Consistent marginals for the spin-(½, 1) Ising bond-alternating chain with a field along z

Each cell n ∈ ℤ has spins aₙ and bₙ of lengths ½ and 1 (ħ = 1), and

H = Σₙ [−aˣₙbˣₙ − 0.5 bˣₙaˣₙ₊₁ − aᶻₙ − bᶻₙ].

Bound the ground-state energy per cell, e, by requiring a cluster's density matrix to look translation invariant.

Gaps and percentages come from the printed, rounded numbers, unless stated otherwise.

On the consecutive sites b₁, a₂, b₂, sharing each term equally among its copies gives

K = −aˣ₂bˣ₂ − (1/2) (bˣ₁aˣ₂ + bᶻ₁ + bᶻ₂) − aᶻ₂,

whose translates add up to H. The sectors of K begin at −1.61067 for even parity of the number of steps down from all spins up and −1.317 for odd. So e ≥ −1.61067 (bounds are verified and rounded outwards). Averaged over translations, the true state has the same reduced density matrix (marginal) on b₁ and b₂, and minimizing ⟨K⟩ under that condition raises the bound to −1.60091. To see what matters, each row below requires one more operator to have the same mean on all its copies in the cluster. Each was picked for its gain and simplicity, from up to 13 tried at that step.

operator | copies' means in the previous optimal density matrix | e ≥ | part of the full gain so far
bᶻₙ | 0.975, 0.924 | −1.60205 | 88%
(bᶻₙ)² | 0.963, 0.954 | −1.60093 | 99.8%

The multipliers of these conditions add terms that cancel between translates. Rounded, they give the certificate

K′ = −aˣ₂bˣ₂ − 0.5 bˣ₁aˣ₂ − aᶻ₂ − 0.35 bᶻ₁ − 0.65 bᶻ₂ + 0.25 (bᶻ₁)² − 0.25 (bᶻ₂)².

The sectors of K′ begin at −1.60102 for even parity and −1.528 for odd. So e ≥ −1.60102. The last row's −1.60093 uses the multipliers before rounding, and the full −1.60091 uses all the conditions, in separate certificates.

On a₁…b₂, equal shares give −1.6017, and equal marginals on a₁b₁ and a₂b₂ give −1.5875.

operator | copies' means in the previous optimal density matrix | e ≥ | part of the full gain so far | lost if only this row is dropped (from unrounded values)
bᶻₙ | 0.916, 0.961 | −1.5977 | 28% | 68%
aᶻₙ | 0.471, 0.425 | −1.5888 | 91% | 71%
(bˣₙ)² | 0.561, 0.604 | −1.5875 | 100% | 9%

Rounded, the multipliers of these conditions give

K″ = −0.5 aˣ₁bˣ₁ − 0.5 aˣ₂bˣ₂ − 0.5 bˣ₁aˣ₂ − 0.1 aᶻ₁ − 0.9 aᶻ₂ − 0.9 bᶻ₁ − 0.1 bᶻ₂ − 0.05 (bˣ₁)² + 0.05 (bˣ₂)².

The sectors of K″ begin at −1.58751 for even parity and −1.521 for odd. So e ≥ −1.5876. The last row's −1.5875 uses the multipliers before rounding, in a separate certificate.

Matrix-product states of bond dimension χ give e ≤ −1.58232 (χ = 2) and −1.58236 (χ = 4 to 32). The best product state found has −1.50231, so the correlation energy is about 0.08005. The table's three lower bounds impose no condition, equal means for the terms of H, and equal marginals. The gap from the third to −1.58236 is given relative to the correlation energy.

best cluster tried of each length | states | no condition | terms of H | marginals | gap | time
b₁a₂b₂ | 18 | −1.61067 | −1.60205 | −1.60091 | 23% | 0.02 s
a₁…b₂ | 36 | −1.6017 | −1.5883 | −1.5875 | 6.4% | 0.02 s
b₁…b₃ | 108 | −1.6001 | −1.5854 | −1.5839 | 1.9% | 0.07 s
a₁…b₃ | 216 | −1.5923 | −1.5836 | −1.58311 | 0.94% | 0.2 s
a₁…a₄ | 432 | −1.595 | −1.58279 | −1.58262 | 0.32% | 2 s

Hence −1.58262 ≤ e ≤ −1.58236. The lower bound comes from the marginals on a₁…a₄, by a separate certificate that is not printed. On a₁…a₄, operators outside H close 40% of the gap left at −1.58279.

uncertified mean | optimum on 3 spins | on 7 | trial state
aˣₙbˣₙ | 0.144 | 0.135 | 0.134
bˣₙaˣₙ₊₁ | 0.144 | 0.082 | 0.080
aᶻₙ | 0.433 | 0.455 | 0.456
bᶻₙ | 0.952 | 0.951 | 0.952
(bᶻₙ)² | 0.957 | 0.955 | 0.956

The optimum has entropy under 0.01 bits on b₁a₂b₂ but 0.25 on b₁, a drop that no translation-invariant state can have. On a₁…a₄ the drop is 0.16 bits.

With coefficient g on O = aᶻₙ + bᶻₙ, equal marginals within a₁…b₃ and freshly optimized trial states with χ ≤ 16 give:

g | e ≥ | e ≤ | product state | gap | ⟨O⟩ at the optimum | in the trial state
−0.25 | −0.801884 | −0.801865 | −0.801474 | 4.9% | 0.414 | 0.414
−0.5 | −0.9618 | −0.9579 | −0.9501 | 50% | 0.892 | 0.847
−1 | −1.58311 | −1.58236 | −1.50231 | 0.94% | 1.405 | 1.408
−1.5 | −2.303373 | −2.303281 | −2.250000 | 0.17% | 1.463 | 1.463
−2 | −3.039582 | −3.039560 | −3.000000 | 0.056% | 1.480 | 1.480